The transverse-field Ising model on a Möbius ladder with 7 rungs, at Γ = 2

With Pauli matrices on 14 sites, H = C − Γ Σ Xᵢ and C = Σ J ZᵢZⱼ over 21 bonds:
J = 1 on the path 1–2–…–14, 1–8, 1–14, 2–9, 3–10, 4–11, 5–12, 6–13, 7–14
Bound the lowest energy E₀.

Bounds are rounded outwards (lower ones down, upper ones up), and the values g(b) are rounded down before they are summed. Errors come from the printed bounds.

C is least, −21, in 2 configurations, such as {1,3,5,7,9,11,13} down. So −21 − 14×2 = −49 ≤ E₀ ≤ −28, the energy with every X = 1. Give each site half of its bonds' energy, of size at most ½Σ|J|. Xᵢ anticommutes with that, so E₀ ≥ −14×√(2² + 1.5²) ≥ −35.000.

No off-diagonal element is positive, so E₀ ≥ min Hψ/ψ over configurations, for any ψ > 0 (Barta). Take ψ = r^(C/2) with r = 0.794. If flipping site i raises C by 2bᵢ, then Hψ/ψ = Σ g(bᵢ) with g(b) = −b/2 − 2×0.794ᵇ, which is at least −2.502 at b = 3, −2.088 at 1, −2.019 at −1, −2.496 at −3. The worst configuration at each value of C:
C | configurations | down spins of the worst | Hψ/ψ
−21 | 2 | {1,3,5,7,9,11,13} | 14g(3) ≥ −35.028
−15 | 28 | {1,3,5,7,9,11} | 10g(3) + 3g(1) + g(−3) ≥ −33.78
−13 | 70 | {1,3,5,6,7,9,11} | 8g(3) + 4g(1) + 2g(−1) ≥ −32.406
−11 | 168 | {1,3,5,6,9,11} | 7g(3) + 4g(1) + 3g(−1) ≥ −31.923
−9 | 392 | {1,3,5,9,11} | 8g(3) + 2g(1) + 2g(−1) + 2g(−3) ≥ −33.222
−7 | 784 | {1,3,4,7,9,11} | 6g(3) + 3g(1) + 4g(−1) + g(−3) ≥ −31.848
−5 | 1526 | {1,3,4,7,9} | 5g(3) + 4g(1) + 3g(−1) + 2g(−3) ≥ −31.911
−3 | 2394 | {1,3,7,9} | 6g(3) + 2g(1) + 2g(−1) + 4g(−3) ≥ −33.21
−1 | 2828 | {1,2,4,8,10} | 4g(3) + 3g(1) + 4g(−1) + 3g(−3) ≥ −31.836
1 | 2828 | {1,3,4,9} | 3g(3) + 4g(1) + 3g(−1) + 4g(−3) ≥ −31.899
3 | 2394 | {1,3,9} | 4g(3) + 2g(1) + 2g(−1) + 6g(−3) ≥ −33.198
5 | 1526 | {1,2,7,9} | 2g(3) + 3g(1) + 4g(−1) + 5g(−3) ≥ −31.824
7 | 784 | {1,2,7} | g(3) + 4g(1) + 3g(−1) + 6g(−3) ≥ −31.887
9 | 392 | {1,7} | 2g(3) + 2g(1) + 2g(−1) + 8g(−3) ≥ −33.186
11 | 168 | {1,2,8} | 3g(1) + 4g(−1) + 7g(−3) ≥ −31.812
13 | 70 | {1,2} | 2g(1) + 4g(−1) + 8g(−3) ≥ −32.22
15 | 28 | {1} | g(3) + 3g(−1) + 10g(−3) ≥ −33.519
21 | 2 | {} | 14g(−3) ≥ −34.944
So Barta's bound is E₀ ≥ −35.028.

The eigenvector certifies −31.26427 ≤ E₀ ≤ −31.26426. It has mean X ≈ 0.81, and weight ≈ 0.077 on the 2 minima of C. Optimized Barta and Rayleigh bounds, with sizes counted after symmetry, and errors from that upper end relative to the 3.26426 that it gains below −28:
  log ψ ∝ C (1 parameter): −35.001 (114%) and −30.954 (9.5%)
  a weight per bond (2 parameters): −35.001 (114%) and −30.955 (9.5%)
  + ZᵢZⱼ at distance 2 (4 parameters): −32.442 (36%) and −31.194 (2.2%)
  + all ZᵢZⱼ (7 parameters): −31.886 (19%) and −31.246 (0.56%)
  + any function of each bᵢ (8 parameters): −31.621 (11%) and −31.253 (0.34%)
Minimizing ⟨H⟩ subject only to ⟨O†O⟩ ≥ 0 needs no enumeration. It gives −31.741 (15%; 22 moments) with O spanned by 1 and single Paulis, −31.741 (15%; 42 moments) with bond ZZ too and −31.346 (2.5%; 244 moments, 0.4 s) with all bond strings.

The two simple lower bounds at other fields, each retuned:
Γ | anticommutation ≥ | r | Barta ≥ | E₀ ≤
0.25 | −21.29 | 0.44 | −21.30 | −21.14
1 | −25.24 | 0.672 | −25.25 | −23.36
3 | −46.96 | 0.8518 | −46.96 | −43.88
10 | −141.57 | 0.9514 | −141.57 | −140.52